A one-dimensional cluster ABCD with contact forces

The real line holds one particle A of mass 5, one particle B of mass 1, one particle C of mass 2 and one particle D of mass 1. H = Σpᵢ²/2mᵢ + Σgᵢⱼδ(xᵢ − xⱼ) over six pairs (ħ = 1), where g(AB) = −4, g(AC) = −1, g(AD) = −4, g(BC) = −1, g(BD) = −2 and g(CD) = 0. Is ABCD stable, and where is the bottom E of its spectrum?

Decimal bounds, including those on the margin of stability, are rounded outwards (lower ones down, upper ones up). Percentages come from the printed bounds.

A pair of reduced mass μ has the cusp exp(−κ|x|), with κ = −μg: κ(AB) = 4 × 5/6 = 10/3, κ(AC) = 1 × 10/7 = 10/7, κ(AD) = 4 × 5/6 = 10/3, κ(BC) = 1 × 2/3 = 2/3, κ(BD) = 2 × 1/2 = 1 and κ(CD) = 0 × 2/3 = 0. So AB is bound at −½ × 10/3 × 4 = −20/3, AC is bound at −½ × 10/7 × 1 = −5/7, AD is bound at −½ × 10/3 × 4 = −20/3, BC is bound at −½ × 2/3 × 1 = −1/3 and BD is bound at −½ × 1 × 2 = −1.

Hall–Post: the internal kinetic energy is the sum of the pairs' relative ones with weights (mᵢ + mⱼ)/9, and each weight divides that pair's energy. That gives E ≥ −(20/3)/(2/3) − (5/7)/(7/9) − (20/3)/(2/3) − (1/3)/(1/3) − 1/(2/9) = −2589/98 ≥ −26.4184.

Barta: E is at least the least Hψ/ψ of any positive ψ. The product ψ of the six cusps cancels every δ, and decays in each gap at the rate a = Σκ of the pairs spanning it. With vᵢ = −∂ᵢ ln ψ/mᵢ, the twelve orderings up to reflection have
ordering | a | v | Hψ/ψ = −Σ½mv² | probability
ABCD | 170/21, 45/7, 13/3 | −34/21, 5/3, 22/21, 13/3 | −129/7 | 0.0394
ABDC | 170/21, 45/7, 44/21 | −34/21, 5/3, 13/3, 22/21 | −129/7 | 0.0815
ACBD | 170/21, 22/3, 13/3 | −34/21, 8/21, 3, 13/3 | −1297/63 | 0.0345
ACDB | 170/21, 22/3, 5 | −34/21, 8/21, 7/3, 5 | −1381/63 | 0.0299
ADBC | 170/21, 121/21, 44/21 | −34/21, 7/3, 11/3, 22/21 | −359/21 | 0.0909
ADCB | 170/21, 121/21, 5 | −34/21, 7/3, 8/21, 5 | −1381/63 | 0.0381
BACD | 5, 45/7, 13/3 | −5, −2/7, 22/21, 13/3 | −487/21 | 0.0638
BADC | 5, 45/7, 44/21 | −5, −2/7, 13/3, 22/21 | −487/21 | 0.1319
BCAD | 5, 121/21, 13/3 | −5, −8/21, 2/7, 13/3 | −467/21 | 0.0712
BDAC | 5, 22/3, 44/21 | −5, −7/3, 22/21, 22/21 | −1201/63 | 0.1156
CABD | 44/21, 22/3, 13/3 | −22/21, −22/21, 3, 13/3 | −1117/63 | 0.1334
CBAD | 44/21, 121/21, 13/3 | −22/21, −11/3, 2/7, 13/3 | −1097/63 | 0.1698
The least value, in BACD and BADC, proves E ≥ −487/21 ≥ −23.1905. The probabilities go as 1/Πa, and averaging with their unrounded values gives E ≤ −270836/13797 ≤ −19.6300.

The v need not be a gradient. Squaring ∂ᵢ + mᵢvᵢ proves E ≥ −max Σ½mv² whenever the separation speeds of two neighbours, before and after their exchange, add up to at least −2g: 8 for AB, 2 for AC, 8 for AD, 2 for BC, 4 for BD and 0 for CD. The optimum rounds to this, with v reversed and negated in mirror images.
ordering | v | Σ½mv²
ABCD | −1.73, 1.9, 1.25, 4.23 | 19.7962
ABDC | −1.73, 2.01, 4.2, 1.22 | 19.8107
ACBD | −1.54, 0.2, 2.85, 4.42 | 19.79845
ACDB | −1.52, 0.28, 2.32, 4.75 | 19.82685
ADBC | −1.79, 2, 3.81, 1.58 | 19.7647
ADCB | −1.56, 2.42, 0.38, 4.61 | 19.78265
BACD | −4.65, −0.28, 1.07, 3.92 | 19.83535
BADC | −4.58, −0.32, 3.96, 1.11 | 19.8171
BCAD | −4.58, −0.42, 0.23, 4.25 | 19.8281
BDAC | −4.9, −2.69, 1.03, 1.23 | 19.7882
CABD | −1.28, −1.02, 2.95, 4.74 | 19.82445
CBAD | −1.47, −3.63, 0.4, 4.61 | 19.7754
In BADC, for instance, BA has 4.26 + 3.74 = 8 with ABDC, AD has 4.28 + 3.72 = 8 with BDAC and DC has −2.85 + 2.85 = 0 with BACD. Hence E ≥ −19.83535.

For an upper bound, let the rate in a gap depend freely on the two groups that it separates: a = 8.3 for A–BCD, 4.8 for B–ACD, 2.5 for C–ABD, 4.4 for D–ABC, 6.5 for AB–CD, 7.4 for AC–BD and 6.1 for AD–BC.
ordering | probability, rounded to sum to 1 | v | Σ½mv² | contacts Σga
ABCD | 0.0434 | −1.66, 1.8, 1.05, 4.4 | 19.29 | −33.2 − 6.5 = −39.7
ABDC | 0.0764 | −1.66, 1.8, 4, 1.25 | 18.07 | −33.2 − 13 = −46.2
ACBD | 0.0381 | −1.66, 0.45, 3, 4.4 | 21.27 | −8.3 − 7.4 − 8.8 = −24.5
ACDB | 0.0349 | −1.66, 0.45, 2.6, 4.8 | 21.99 | −8.3 − 9.6 = −17.9
ADBC | 0.0814 | −1.66, 2.2, 3.6, 1.25 | 17.35 | −33.2 − 12.2 − 2.5 = −47.9
ADCB | 0.0424 | −1.66, 2.2, 0.65, 4.8 | 21.25 | −33.2 − 4.8 = −38
BACD | 0.0751 | −4.8, −0.34, 1.05, 4.4 | 22.59 | −19.2 − 6.5 = −25.7
BADC | 0.1321 | −4.8, −0.34, 4, 1.25 | 21.37 | −19.2 − 26 = −45.2
BCAD | 0.0800 | −4.8, −0.65, 0.34, 4.4 | 21.91 | −4.8 − 6.1 − 17.6 = −28.5
BDAC | 0.1160 | −4.8, −2.6, 0.98, 1.25 | 18.86 | −9.6 − 29.6 − 2.5 = −41.7
CABD | 0.1266 | −1.25, −0.98, 3, 4.4 | 18.14 | −2.5 − 29.6 − 8.8 = −40.9
CBAD | 0.1536 | −1.25, −3.6, 0.34, 4.4 | 18.01 | −2.5 − 24.4 − 17.6 = −44.5
The unrounded entries give E ≤ −19.7178, and sums of 3, 8 and 24 such functions give −19.7292, −19.7431 and −19.7472 (0.98 s).

Against E ≤ −19.7472, relative gaps are 34% for Hall–Post, 17% for Barta and 0.29% for the unrounded v, whose bound is −19.8041 (30 ms). Uncertified, the optimum's multipliers (and the trial state) give probability 0.139 (0.148) to CBAD, 0.142 (0.136) to BADC and 0.119 (0.122) to CABD, the trial state's three likeliest orderings, while ⟨δ⟩ is 3.87 (3.86) for AB, 2.15 (2.17) for AC, 3.79 (3.79) for AD, 1.85 (1.76) for BC, 2.48 (2.45) for BD and 1.52 (1.56) for CD.

The same bound on the fragments gives thresholds of at least −17.5395 for C + ABD, at least −8.8031 for D + ABC, at least −7.4130 for B + ACD, −7 for AD + BC, −20/3 for AB + CD, −12/7 for AC + BD and at least −1.4387 for A + BCD. So ABCD is stable, by at least 2.2077, or about 11% of |E|.